Classical Heisenberg spins on the square tube, with J₁, J₁′, J₂ and J₂′

The infinite square tube consists of the integer points (x, y, z) with y and z each 0 or 1, with metric R² = x² + y² + z². Each site has a classical unit vector S in three dimensions, and H = Σ J Sᵢ·Sⱼ, counting each pair once, with couplings labelled by symmetry class.

class | R² | example | pairs per site
1 | 1 | (0,0,0) to (0,1,0) | 1
1′ | 1 | (0,0,0) to (1,0,0) | 1
2 | 2 | (0,0,0) to (1,1,0), ends share no class-1 neighbours | 2
2′ | 2 | (0,0,0) to (0,1,1), ends share 2 class-1 neighbours | 1/2

Bound the ground-state energy per site, E₀, for (J₁, J₁′, J₂, J₂′) = (−20, 20, 5, 6), (20, 8, 3, 6), (3, 1, 1, 2) and (−8, 5, 1, 4).

The Luttinger–Tisza method relaxes |S| = 1 on every site to ⟨|S|²⟩ = 1 on average. The energy is then a quadratic form in Fourier modes, so E₀ ≥ min λ(k), where λ is the lowest eigenvalue of Λ = ½ Σ J e^(ik·r), summed over the separations r from one sublattice to another. Here k·r = ux, and the sublattices are those of (0,0,0), (0,0,1), (0,1,0) and (0,1,1). The nonzero upper entries are
Λ₁₁ = Λ₂₂ = Λ₃₃ = Λ₄₄ = J₁′ cos u
Λ₁₂ = Λ₁₃ = Λ₂₄ = Λ₃₄ = (1/2)J₁ + J₂ cos u
Λ₁₄ = Λ₂₃ = (1/2)J₂′

Symmetric points of the zone, with some exact eigenvalues, are:
k₁ = 0°: (2J₁′ + J₂′ − 2J₁ − 4J₂)/2, (2J₁′ − J₂′)/2 (×2), (2J₁ + 2J₁′ + 4J₂ + J₂′)/2
k₂ = 180°: (2J₁ − 2J₁′ − 4J₂ + J₂′)/2, (−2J₁′ − J₂′)/2 (×2), (4J₂ + J₂′ − 2J₁ − 2J₁′)/2

For (−20, 20, 5, 6), in terms of each class's mean C = ⟨Sᵢ·Sⱼ⟩, the energy per site is E = −20C₁ + 20C₁′ + 10C₂ + 3C₂′ ≥ −53. A squared sum of the spins a, b, c, … of a cluster is never negative, and averaging it over the cluster's symmetry images constrains these means. Brackets give the classes of its pairs.
On the right triangle a (0,0,0), b (1,0,0), c (0,1,0) [ac in class 1; ab in 1′; bc in 2], ⟨|2a + b − c|²⟩ = 6 − 4C₁ + 4C₁′ − 2C₂, so L₁ = 3 − 2C₁ + 2C₁′ − C₂ ≥ 0.
On the equilateral triangle a (1,0,0), b (0,1,0), c (0,0,1) [ab, ac in 2; bc in 2′], ⟨|2a + b + c|²⟩ = 6 + 8C₂ + 2C₂′, so L₂ = 3 + 4C₂ + C₂′ ≥ 0. So E + 47 = 2L₁ + 3L₂ + 16(1 − C₁) + 16(1 + C₁′) ≥ 0.
In floating point, λ = 13, −47 at the symmetric points. The least found is −47, at k₂.
Collinear spins at azimuth k·r + φ on the site at r (one φ for each sublattice), with k = 180°, φ = (0°, 0°, 0°, 0°), all at polar angle 90° (as whenever none is given), have C = (1, −1, −1, 1) and E = −47. So E₀ = −47. Relative to the size of the upper bound, the gaps were 13% (bonds) and 0 (squares). The lower bound used only ⟨|S|²⟩ = 1, so it holds for every mode. The uniform mode has eigenvalue 13, so at magnetization M, E ≥ −47 + 60M², and a field h ≥ 120, which adds −hM, saturates the spins.

For (20, 8, 3, 6), E = 20C₁ + 8C₁′ + 6C₂ + 3C₂′ ≥ −37.
On (0,0,0), (0,1,0), (0,0,1) [ab, ac in 1; bc in 2′], ⟨|2a + b + c|²⟩ = 6 + 8C₁ + 2C₂′, so L₃ = 3 + 4C₁ + C₂′ ≥ 0.
On the square a (0,0,0), b (1,0,0), c (0,1,0), d (1,1,0) [ac, bd in 1; ab, cd in 1′; ad, bc in 2], ⟨|a + b + c + d|²⟩ = 4 + 4C₁ + 4C₁′ + 4C₂, so L₄ = 1 + C₁ + C₁′ + C₂ ≥ 0. So E + 19 = 3L₃ + 6L₄ + 2(1 + C₁) + 2(1 + C₁′) ≥ 0.
Here λ = −15, −19 at the symmetric points. The least found is −19, at k₂.
Collinear spins with k = 180°, φ = (0°, 180°, 180°, 0°) have C = (−1, −1, 1, 1) and E = −19. So E₀ = −19. The gaps were 95% (bonds) and 0 (squares).

For (3, 1, 1, 2), E = 3C₁ + C₁′ + 2C₂ + C₂′ ≥ −7.
On the regular tetrahedron a (0,0,0), b (1,1,0), c (1,0,1), d (0,1,1) [ab, ac, bd, cd in 2; ad, bc in 2′], ⟨|a + b + c + d|²⟩ = 4 + 8C₂ + 4C₂′, so L₅ = 1 + 2C₂ + C₂′ ≥ 0. So E + 3 = (1/2)L₃ + L₄ + (1/2)L₅ ≥ 0.
Here λ = −3, −2 at the symmetric points. The least found is −3, at k₁.
Collinear spins with k = 0°, φ = (0°, 180°, 180°, 0°) have C = (−1, 1, −1, 1) and E = −3. So E₀ = −3. The gaps were 133% (bonds) and 0 (squares).

For (−8, 5, 1, 4), E = −8C₁ + 5C₁′ + 2C₂ + 2C₂′ ≥ −17. Better, E + 13 = 2L₁ + 2L₅ + 4(1 − C₁) + (1 + C₁′) ≥ 0.
Here λ = 1, −13 at the symmetric points. The least found is −13, at k₂.
Collinear spins with k = 180°, φ = (0°, 0°, 0°, 0°) have C = (1, −1, −1, 1) and E = −13. So E₀ = −13. The gaps were 31% (bonds) and 0 (squares).